An acceptor in a cubic valence band

The Luttinger parameters are γ₁ = 1, γ₂ = 0.05 and γ₃ = 0.35. With spin-3/2 matrices J, in effective atomic units, H = 0.5625p² − 0.05Σ_a p_a²J_a² − 0.35Σ_(a<b) p_ap_b(J_aJ_b + J_bJ_a) − 1/r. Enclose E, the lowest level with F_z = L_z + J_z ≡ 1/2 mod 4 and odd parity, in the 3D continuum.

Bounds, including intermediate ones, are rounded outwards (lower ones down, upper ones up), and each ε up to which W ≥ 0 is proved is rounded down; even an exact value may get a small safety margin. Gaps and percentages come from the printed numbers.

The bands' inverse masses are 0.9 and 1.1 along [001], and 0.3 and 1.7 along [111]. The kinetic energy is ½p·Gp for a 12×12 matrix G, whose symmetric choice has eigenvalues −0.05944 (×4), 1.009 (×4), 1.95 (×2) and 2.15 (×2). The momenta commute, so −0.6iε_abc J_c + 0.4iε_abc J_c³ can be added to G_ab for free, which makes them 0.3 (×8), 2.1 (×2) and 2.7 (×2).

The kinetic energy is at least 0.1495p², and the sector's lowest Coulomb level has n = 2, so E ≥ −1/(2·0.299·2²) ≥ −0.4181. From above, the trial function r e^(−λr) with nℓ, m, spin = 2p, 1, −1/2 has ⟨H⟩ = 0.49λ² − 0.5λ, and λ = 0.51 gives E ≤ −0.1275.

To prove E ≥ ε, show that H − ε has no negative eigenvalue. For a share t of the kinetic energy, write H − ε = [t(p² + λ²)/2 − 1/r] + W. The bracket is diagonal in the Sturmians, which are Coulomb functions with the common exponent λ and ⟨1/r⟩ = 1. Its entries are tλn − 1, with n = radial nodes + ℓ + 1, so only the first few are negative. W is a sum of squares ‖Xψ‖². Projecting each Xψ on a few Sturmians can only lower it, and leaves a finite matrix (Bazley–Fox).

Now every square is projected on n ≤ N + 1 and ℓ ≤ max ℓ + 1. The upper bound is Rayleigh–Ritz's on n ≤ N, with its own λ, and both are checked in interval arithmetic.
N | max ℓ | functions | λ | t | lower | upper | gap/binding | seconds, given λ
2 | 1 | 3 | 1.4 | 0.298 | −0.307 | −0.216 | 0.34 | 0.05
3 | 2 | 6 | 1.4 | 0.29 | −0.303 | −0.216 | 0.32 | 0.05
4 | 3 | 16 | 1.4 | 0.27 | −0.2750 | −0.2614 | 0.051 | 0.05
6 | 5 | 47 | 1.4 | 0.27 | −0.2700 | −0.2674 | 0.0097 | 0.07
8 | 6 | 89 | 2 | 0.13 | −0.26910 | −0.26775 | 0.0050 | 0.09
11 | 7 | 212 | 2 | 0.13 | −0.268576 | −0.268413 | 6.1e-4 | 0.2
15 | 8 | 356 | 1.5 | 0.23 | −0.268544 | −0.268439 | 3.9e-4 | 0.6
19 | 9 | 690 | 2.5 | 0.085 | −0.268505 | −0.268492 | 4.8e-5 | 1
The binding energy obeys 0.268492 ≤ −E ≤ 0.268505, and relative gaps use its lower end. The earlier lower bound falls short of the best upper one by 56% (G's least eigenvalue).

At N = 11 and ε = −0.268576, W = ½p·(G − 0.13)p + 0.008576.

Keeping only the lowest angular momenta, at N = 11 and the same λ, with t searched afresh:
max ℓ | its weight in ψ at N = 19 (uncertified) | lower | upper
1 | 0.9153 | −0.320 | −0.216
3 | 0.0760 | −0.2734 | −0.2626
5 | 0.0081 | −0.26899 | −0.26784

At N = 11 and λ = 2, a small t leaves more Sturmians with tλn < 1, and a large t makes W ≥ 0 fail sooner:
t | 1/(tλ) | W ≥ 0 is proved up to ε = | lower
0.01 | 50.0 | −0.0200 | none found
0.03 | 16.7 | −0.0600 | none found
0.07 | 7.14 | −0.1400 | −0.26863
0.13 | 3.85 | −0.2600 | −0.268576
0.21 | 2.38 | −0.4200 | −0.421

The best Ritz function's moments (uncertified), with the first trial's in brackets, are ⟨1/r⟩ ≈ 0.537 (0.255), ⟨r⟩ ≈ 2.37 (4.90), ⟨p²⟩ ≈ 1.29 (0.260), ⟨J_z⟩ ≈ 0.760 (−0.500) and ⟨J_z²⟩ ≈ 1.24 (0.250).

Other levels, bounded the same way:
sector | level | lower | upper | level − E ≥ | ≤
F_z ≡ 3/2 mod 4, even | 1 | −0.70721 | −0.70644 | −0.43872 | −0.43793
F_z ≡ 1/2 mod 4, even | 1 | −0.70721 | −0.70644 | −0.43872 | −0.43793
F_z ≡ 3/2 mod 4, odd | 1 | −0.26854 | −0.26844 | −0.00005 | 0.00007

Varying a factor on γ₂ and γ₃:
factor | binding at least | at most
0.3 | 0.14501 | 0.14503
0.6 | 0.17736 | 0.17738
0.9 | 0.23627 | 0.23631
1 | 0.26849 | 0.26851